The magnetization curve of the spin-½ Heisenberg four-leg tube

Each cell n ∈ ℤ has spins aₙ, bₙ, cₙ and dₙ of length ½ (ħ = 1), and

H = H₀ − h Sᶻ_total, with H₀ = Σₙ [aₙ·aₙ₊₁ + bₙ·bₙ₊₁ + cₙ·cₙ₊₁ + dₙ·dₙ₊₁ + 0.75 (aₙ·bₙ + aₙ·cₙ + bₙ·dₙ + cₙ·dₙ)].

Bound M, the ground state's Sᶻ per cell, for h ≥ 0.

Bounds on energies, M and h are rounded outwards (lower ones down, upper ones up). Widths come from the printed bounds.

Let e(h) be the ground-state energy per cell. At h = 2.7, the translates of

K = a₁·a₂ + b₁·b₂ + c₁·c₂ + d₁·d₂ + 0.375 a₁·b₁ + 0.375 a₂·b₂ + 0.375 a₁·c₁ + 0.375 a₂·c₂ + 0.375 b₁·d₁ + 0.375 b₂·d₂ + 0.375 c₁·d₁ + 0.375 c₂·d₂ − 1.35 aᶻ₁ − 1.35 aᶻ₂ − 1.35 bᶻ₁ − 1.35 bᶻ₂ − 1.35 cᶻ₁ − 1.35 cᶻ₂ − 1.35 dᶻ₁ − 1.35 dᶻ₂

add up to H. The lowest sectors of K begin at −3.883 for total Sᶻ = 1 (56 states), −4.180 for 2 (28), −4.05 for 3 (8) and −3.65 for 4 (1). So e(2.7) ≥ −4.180.

Below, L ≤ e comes in the same way from clusters of up to eleven spins, with optimized weights. These are separate certificates, which are not printed, and L(2.7) = −4.082 improves on the bound from K. A matrix-product state with ⟨H₀⟩ ≤ ε and magnetization m (both rounded safely) gives e ≤ U = ε − hm, rounded up. Reversing all spins shows that M ≥ 0 for h > 0. A ground state at h is a trial state at h′, so (h′ − h)M ≤ U(h) − L(h′), and the best h′ on each side gives the last column. A cluster certificate proves M = 2 for h > 3.501.

h | ε | m | U | L | proved M
0 | −2.3773 | 0 | −2.3773 | −2.693 | within ±0.45
0.3 | −2.363 | 0.0896 | −2.3898 | −2.706 | 0 to 0.56
0.6 | −2.3075 | 0.2116 | −2.4344 | −2.749 | 0 to 0.67
0.9 | −2.2049 | 0.3482 | −2.5182 | −2.812 | 0 to 0.79
1.2 | −2.0534 | 0.4923 | −2.6441 | −2.916 | 0 to 0.92
1.5 | −1.8515 | 0.6417 | −2.814 | −3.067 | 0.09 to 1.03
1.8 | −1.5952 | 0.797 | −3.0298 | −3.229 | 0.24 to 1.17
2.1 | −1.2792 | 0.9589 | −3.2928 | −3.47 | 0.41 to 1.30
2.4 | −0.8968 | 1.1288 | −3.6059 | −3.738 | 0.62 to 1.43
2.7 | −0.4313 | 1.3112 | −3.9715 | −4.082 | 0.83 to 1.59
3 | 0.142 | 1.5121 | −4.3943 | −4.46 | 1.09 to 1.76
3.3 | 0.8706 | 1.7431 | −4.8816 | −4.924 | 1.40 to 1.90
3.6 | 1.75 | 2 | −5.45 | −5.45 | 2

The trial magnetization rises at every step of this grid until it saturates.

At h = 1.8, the rows 0.9 and 2.7 give (−2.812 + 3.0298)/0.9 ≤ M ≤ (−3.0298 + 4.082)/0.9. That interval depends on the cluster (a run of sites in the order a₁, b₁, c₁, d₁, a₂, …) as follows.

best of up to three clusters of each length, by the sum of both L | L(0.9) | L(2.7) | M(1.8) | width, as a part of saturation | time
a₁…d₂ | −3.254 | −4.18 | 0 to 1.28 | 64% | 0.08 s
a₁…a₃ | −3.098 | −4.147 | 0 to 1.25 | 63% | 0.2 s
a₁…b₃ | −2.946 | −4.114 | 0.09 to 1.21 | 56% | 0.8 s
first table (up to 11 spins) | −2.812 | −4.082 | 0.24 to 1.17 | 47% | 2 s

The rounded table can't prove an exactly flat plateau, but it limits how wide one can be. A state of magnetization M has ⟨H₀⟩ ≥ L + hM for every row of the first table. To be a ground state it must lie at or below every trial energy, which is possible only between the fields listed here for chosen values of M.

M | ⟨H₀⟩ ≥ | lowest h | highest h
0 | −2.693 | 0 | (−2.0534 + 2.693)/0.4923 ≤ 1.30
1 | −1.338 | (−1.338 + 1.8515)/(1 − 0.6417) ≥ 1.43 | (0.142 + 1.338)/(1.5121 − 1) ≤ 2.90